Ising model on the checkerboard lattice: how to share the energy among clusters

The infinite checkerboard lattice consists of the integer points (x, y) with x + y odd, with metric R² = x² + y². Only symmetries that also keep the grid of points with x and y both even count. Each site has a spin σ = ±1, and H = Σ J σᵢσⱼ − Σ h σᵢ, counting each pair once, with couplings labelled by symmetry class.

class | R² | example | pairs per site
1 | 2 | (1,0) to (0,1) | 2
2 | 4 | (−1,0) to (1,0) | 1

Bound the ground-state energy per site, E₀, for (J₁, J₂, h) = (3, 1, 5), (4, 2, 13) and (−4, 1, 1).

With spatial averages M = ⟨σ⟩ and C = ⟨σᵢσⱼ⟩, the energy per site is E = 2J₁C₁ + J₂C₂ − hM. If a cluster's energy ε averages to E over its symmetry images, then E₀ ≥ min ε. Equal shares divide each coefficient by the number of such terms in the cluster. Optimized shares, from a linear program, move weight between terms that are congruent under the lattice's symmetries. Consistent marginals also allow differences of congruent products that are not in H, which average to zero too. Every bound is checked exactly on all states. The clusters need not be nested, and a site's letter also stands for its value.

sites | cluster | terms in M, C₁, C₂ | states up to symmetry
4 | a (0,−1), b (−1,0), c (1,0), d (0,1) | 4, 4, 2 | 6
5 | a (0,−1), b (−1,0), c (1,0), d (3,0), e (0,1) | 5, 4, 3 | 24
7 | a (0,−1), b (2,−1), c (−1,0), d (1,0), e (3,0), f (0,1), g (2,1) | 7, 8, 4 | 48
9 | a (1,−2), b (0,−1), c (2,−1), d (−1,0), e (1,0), f (3,0), g (0,1), k (2,1), l (1,2) | 9, 12, 4 | 168
12 | a (0,−1), b (2,−1), c (−1,0), d (1,0), e (3,0), f (0,1), g (2,1), k (−1,2), l (1,2), m (3,2), o (0,3), p (2,3) | 12, 16, 8 | 570

The 4-site cluster can be checked by hand. The table below lists its states up to symmetry, with their sums of the terms in M, C₁, C₂, and their energies.
For (3, 1, 5), equal shares for (M, C₁, C₂) are (−5/4, 3/2, 1/2), which gives ε₁ ≥ −5.
For (4, 2, 13), equal shares are (−13/4, 2, 1), which gives ε₂ ≥ −13/2.
For (−4, 1, 1), equal shares are (−1/4, −2, 1/2), which gives ε₃ ≥ −8.

abcd | sums of its terms | 4ε₁ | 4ε₂ | 4ε₃
++++ | 4, 4, 2 | 8 | −12 | −32
+++− | 2, 0, 0 | −10 | −26 | −2
++−− | 0, 0, −2 | −4 | −8 | −4
+−−+ | 0, −4, 2 | −20 | −24 | 36
+−−− | −2, 0, 0 | 10 | 26 | 2
−−−− | −4, 4, 2 | 48 | 92 | −24

For (3, 1, 5), take σ = −1 only where x ≡ 0 mod 2 (2-site cell). Its moments (M, C₁, C₂) are (0, −1, 1), so E₀ ≤ −5. The table gives a lowest state of each cluster under equal shares, and its lower bounds. Gaps, in brackets, are relative to the ordering energy (a uniformly random configuration’s energy minus this one’s), 5. Consistent marginals gain nothing over optimized shares on these clusters. An entry “same” repeats the bound to its left.

sites | lowest state | equal | optimized
4 | +−−+ | −5 | same
5 | +−−++ | −20/3 (33%) | −5
7 | ++−−−++ | −40/7 (14%) | −5
9 | +−−+++−−+ | −50/9 (11%) | −5
12 | ++−−−++−−−++ | −5 | same

So E₀ = −5. On 5 sites equal shares pick +−−++, which, averaged over the cluster's symmetries, gives ⟨ae⟩ = 1 but ⟨cd⟩ = −1, although these are congruent.

For (4, 2, 13), take σ = −1 only at (1,0), with periods (2,2), (2,−2) (4-site √2×√2 cell). Its moments are (1/2, 0, 0), so E₀ ≤ −13/2. Gaps, in brackets, are relative to the ordering energy, 13/2. Consistent marginals gain nothing over optimized shares on these clusters.

sites | lowest state | equal | optimized
4 | +++− | −13/2 | same
5 | +−−++ | −149/15 (53%) | −13/2
7 | +++−+++ | −65/7 (43%) | −13/2
9 | ++++−++++ | −67/9 (15%) | −13/2
12 | +++++−−+++++ | −26/3 (33%) | −13/2

So E₀ = −13/2. On 5 sites equal shares pick +−−++, which gives ⟨c⟩ = −1 but ⟨a⟩ = 1.

For (−4, 1, 1), take σ = +1 everywhere. Its moments are (1, 1, 1), so E₀ ≤ −8. Gaps, in brackets, are relative to the ordering energy, 8. Consistent marginals gain nothing over optimized shares on these clusters.

sites | lowest state | equal | optimized
4 | ++++ | −8 | same
5 | +++−+ | −124/15 (3.3%) | −8
7 | +++++++ | −8 | same
9 | +++++++++ | −8 | same
12 | ++++++++++++ | −8 | same

So E₀ = −8.

The linear programs for the two largest clusters took 0.08 s on 9 sites and 0.2 s on 12 sites.